An exciton in a dielectric quantum well

Both carriers lie in the midplane of a slab of width L = 0.5, with 4 times its surroundings' permittivity, so v = 1/r + 2Σ 0.6ⁿ/√(r² + 0.25n²) over n ≥ 1. In excitonic units the relative motion in the continuum plane has H = −½∇² + V, with V = −v. Enclose E, the lowest level with angular momentum m = 2.

Bounds are rounded outwards (lower ones down, upper ones up), and coefficients so as to lower each tangent and raise the parabola. Gaps and percentages come from the printed numbers.

On radial functions, with measure r dr, H = −½(d²/dr² + (1/r)d/dr) + 2/r² + V. Near 0, v ≈ 1/r + 3.665, and far out v ≈ 4/r − 3.75/r³. Since V ≥ −4/r, the Coulomb level with no nodes, n = 5/2, gives E ≥ −4²/(2·2.5²) = −32/25. V is convex in 1/r, so it lies above its tangent at r = 2.1, −0.255 − 3.039/r. Hence E ≥ −0.255 − 3.039²/(2·2.5²) ≥ −0.994. V is concave in r², so it lies below the parabola −1.973 + 0.08309r² that touches at r = 2.7. Its frequency is ω = √0.16618, so E ≤ −1.973 + 3ω ≤ −0.75.

The positive function ψ = r² (r + 0.62)^(0.5952) exp(−1.38r) has
  Hψ/ψ = V − 0.9522 + 1.05/r + 3.221376/(r + 0.62) + 0.12046848/(r + 0.62)².
Interval arithmetic shows that this exceeds −0.957 everywhere, so by Barta's theorem E does too.
Some values, each from the unrounded v:
r | r·v | V | tangent | parabola | Hψ/ψ
0.08 | 1.29 | −16.1 | −38.2 | −1.97 | 0.888
0.3 | 1.99 | −6.62 | −10.4 | −1.97 | −0.427
0.6 | 2.60 | −4.34 | −5.32 | −1.94 | −0.818
1 | 3.06 | −3.06 | −3.29 | −1.89 | −0.926
2 | 3.55 | −1.77 | −1.77 | −1.64 | −0.954
3 | 3.74 | −1.25 | −1.27 | −1.23 | −0.949
4 | 3.83 | −0.957 | −1.01 | −0.644 | −0.944
6 | 3.91 | −0.652 | −0.762 | 1.02 | −0.940
10 | 3.97 | −0.397 | −0.559 | 6.34 | −0.939

Temple's E ≥ ⟨H⟩ − variance/(ρ − ⟨H⟩) needs a floor ρ under all but one level of m = 2. The tangent at r = 3.5, with n = 7/2, gives −0.091 − 3.473²/(2·3.5²) ≥ −0.584. That is used as ρ. The trial φ = r² (1 + 1.1r)exp(−1.5r) has Hφ = r² (3.55 − 1.2375r)exp(−1.5r) + (V + 1/r)φ, so ⟨H⟩ ≈ 0.7018 − 1.6492 = −0.9474, the first term being kinetic, with variance 1.26e-4. Subtracting 1.26e-4/0.363 gives E ≥ −0.9478.

Lehmann's and Ritz's bounds from r² (1 + (α − 0.4)r)exp(−αr), with a geometric sequence of α chosen afresh in each row. The moments (uncertified) are Ritz's, and the variance is that of the mixture with the highest Temple bound. Gaps are relative to the binding at the best upper bound.
functions | first α | ratio | ⟨r⟩ | ⟨v⟩ | variance | lower | upper | gap/binding | seconds, given the α
1 | 1.5 | – | 2.47 | 1.65 | 1.3e-4 | −0.94773 | −0.94737 | 3.8e-4 | 0.009
2 | 1.4 | 1.2 | 2.51 | 1.63 | 6.6e-6 | −0.947606 | −0.947588 | 1.9e-5 | 0.01
3 | 1.4 | 1.2 | 2.51 | 1.63 | 6.1e-6 | −0.947606 | −0.947588 | 1.9e-5 | 0.01
5 | 0.9 | 1.3 | 2.51 | 1.63 | 6.0e-6 | −0.947603 | −0.947588 | 1.6e-5 | 0.02
8 | 0.9 | 1.3 | 2.51 | 1.63 | 6.6e-8 | −0.94758934 | −0.94758918 | 1.7e-7 | 0.02

So −0.94758934 ≤ E ≤ −0.94758918. Half of the variance comes from r < 3.9 with one function, and from r < 8.6 with 8. Relative to the binding energy, the earlier lower bounds fall short of the best upper one by 35% (Coulomb), 4.9% (tangent) and 0.99% (Barta).

Some low levels:
m, level | tangent | parabola | lower | upper
0, 1 | −5.42 | −2.946 | −4.99865 | −4.99864
1, 1 | −1.936 | −1.356 | −1.77298 | −1.77297
0, 2 | −1.936 | −0.75 | −1.49484 | −1.49482
2, 1 | −0.994 | −0.75 | −0.94759 | −0.94758
1, 2 | −0.994 | −0.461 | −0.83806 | −0.83805
0, 3 | −0.994 | −0.306 | −0.73774 | −0.73772
So 2p lies at least 0.278 below 2s, with which 1/r makes it degenerate. The first two s levels' upper bounds give binding energies in the ratio 3.3, against 9 for 1/r.